Certifying the spin gap of a C₁₄H₁₄ hydrocarbon with one hexagon in the Pariser–Parr–Pople model

The molecule is C₁₄H₁₄, with the SMILES C=CC(C=C)=C1C=CC(=C)C(C=C)=C1. Its 14 carbons, numbered in that order, have one π orbital each, and the 14 bonds are 1–2–3–4–5, 6–7–8–9–10, 11–12–13, 3–6, 6–14, 9–11 and 11–14. The Hamiltonian is H = −Σ tᵢⱼhᵢⱼ + U Σ nᵢ↑nᵢ↓ + Σ Vᵢⱼ(nᵢ − 1)(nⱼ − 1), where hᵢⱼ = Σσ (c†ᵢσ cⱼσ + h.c.) hops along a bond. The hopping tᵢⱼ is 2.2 eV on 2–3, 3–4, 6–7, 6–14, 8–9, 9–11 and 11–12, and 2.6 eV on the other bonds, with U = 11.26 eV. The geometry is idealized as flat, with bonds of 1.4 Å, regular rings, radial bonds from the rings and 120° angles in the chains; 1–2–3–6, 6–3–4–5, 2–3–6–7 and 9–11–12–13 are trans. The last sum has each pair of atoms once. At r Å apart, Vᵢⱼ is Ohno's form U/√(1 + (Ur/14.4)²) rounded to 0.01 eV, which at the shortest distances gives 7.59 eV at 1.40 Å, 5.25 eV at 2.425 Å and 4.68 eV at 2.80 Å.

For 14 π electrons in this finite lattice model, E(M) is the lowest energy with Sᶻ = M, that is, with total spin at least M. Is the ground state a singlet, and by what margin?

Bounds are rounded outwards (lower ones down, upper ones up). Gaps and ratios come from the rounded numbers.

The Hückel levels are ±5.491, ±4.533, ±3.397, ±2.802, ±2.600, ±1.979 and ±0.659 eV, so 14 free electrons close a shell below a gap of 1.318 eV. Atom by atom, the frontier orbitals are (0.35, 0.09, −0.39, 0.09, 0.35, −0.25, 0.17, 0.25, −0.12, −0.47, 0.27, −0.06, −0.24, 0.22) at −0.659 eV and (0.35, −0.09, −0.39, −0.09, 0.35, 0.25, 0.17, −0.25, −0.12, 0.47, −0.27, −0.06, 0.24, 0.22) at 0.659 eV. Atoms 1, 3, 5, 7, 9, 12 and 14 form one sublattice, against seven in the other, so Ovchinnikov's rule suggests S = 0.

Free electrons have −42.92 eV at M = 0 and −41.60 eV at M = 1. With the interaction, matrix-product states of bond dimension 200 give E(0) ≤ −30.849 eV and E(1) ≤ −29.796 eV.

The trial states suggest Δ = E(1) − E(0) ≈ 1.053 eV, but a positive lower bound on Δ needs a lower bound on E(1) above −30.849 eV. We minimize ⟨H⟩ over moments for which ⟨A†B⟩ is a positive semidefinite matrix, and verify the dual solution in interval arithmetic. The sector enters as ⟨A†Z⟩ = 0 for Z = Σnᵢ − 14 and, for M = 1, the total Sᶻ − 1. Moments are averaged over particle–hole conjugation. Rung 0 draws A and B from 1, cᵢσ, nᵢ, nᵢ↑nᵢ↓, cᵢ↑cᵢ↓ and the spins Sᵢ, and each later rung adds a family, all together with adjoints, spin-rotated images and i ↔ j.

rung | added | moments | seconds | E(0) ≥ | E(1) ≥ | Δ ≥ | Δ ≤
0 | – | 427 and 756 | 0.6 | −42.922 | −41.604 | −10.755 | 13.126
1 | nᵢ↓cᵢ↑ on the 14 atoms | 560 and 1029 | 0.9 | −36.116 | −35.186 | −4.337 | 6.320
2 | c†ᵢσ cⱼσ′ and cᵢσ cⱼσ′ on the 14 bonds | 1220 and 2598 | 9.3 | −32.529 | −31.389 | −0.540 | 2.733
3 | Sᶻᵢcⱼ↑ + S⁻ᵢcⱼ↓ on the 14 bonds | 1702 and 3562 | 18 | −32.026 | −30.994 | −0.145 | 2.230

No rung proves Δ > 0: the last leaves 1.198 eV between the bounds on E(1), which is 1.1 times the expected gap. The differences of each rung's two lower bounds, 0.930, 1.140 and 1.032 eV from rung 1 on, are only estimates. At rung 1, a rotation-invariant mixture with only ⟨S²⟩ ≥ 2 has 560 moments and gives E(1) ≥ −36.116 eV, a loss of 0.930 eV.

Some uncertified moments at rung 3, beside the trial states', are:

moment | M = 0, optimum | M = 0, trial | M = 1, optimum | M = 1, trial
⟨Sᶻ₁⟩ | 0.000 | 0.000 | 0.143 | 0.157
⟨Sᶻ₂⟩ | 0.000 | 0.000 | −0.026 | −0.046
⟨Sᶻ₃⟩ | 0.000 | 0.000 | 0.174 | 0.220
⟨Sᶻ₄⟩ | 0.000 | 0.000 | −0.026 | −0.046
⟨Sᶻ₅⟩ | 0.000 | 0.000 | 0.142 | 0.156
⟨Sᶻ₆⟩ | 0.000 | 0.000 | 0.044 | 0.055
⟨Sᶻ₇⟩ | 0.000 | 0.000 | 0.029 | 0.010
⟨Sᶻ₈⟩ | 0.000 | 0.000 | 0.072 | 0.084
⟨h₁₂⟩ | 1.683 | 1.749 | 1.592 | 1.613
⟨h₂₃⟩ | 0.822 | 0.694 | 0.913 | 0.891
⟨h₃₄⟩ | 0.821 | 0.693 | 0.911 | 0.889
⟨h₃₆⟩ | 1.257 | 1.357 | 0.934 | 0.764
⟨h₄₅⟩ | 1.684 | 1.750 | 1.593 | 1.615
⟨h₆₇⟩ | 0.887 | 0.765 | 1.038 | 1.063
⟨h₆,₁₄⟩ | 0.948 | 0.798 | 1.110 | 1.140
⟨h₇₈⟩ | 1.577 | 1.636 | 1.416 | 1.401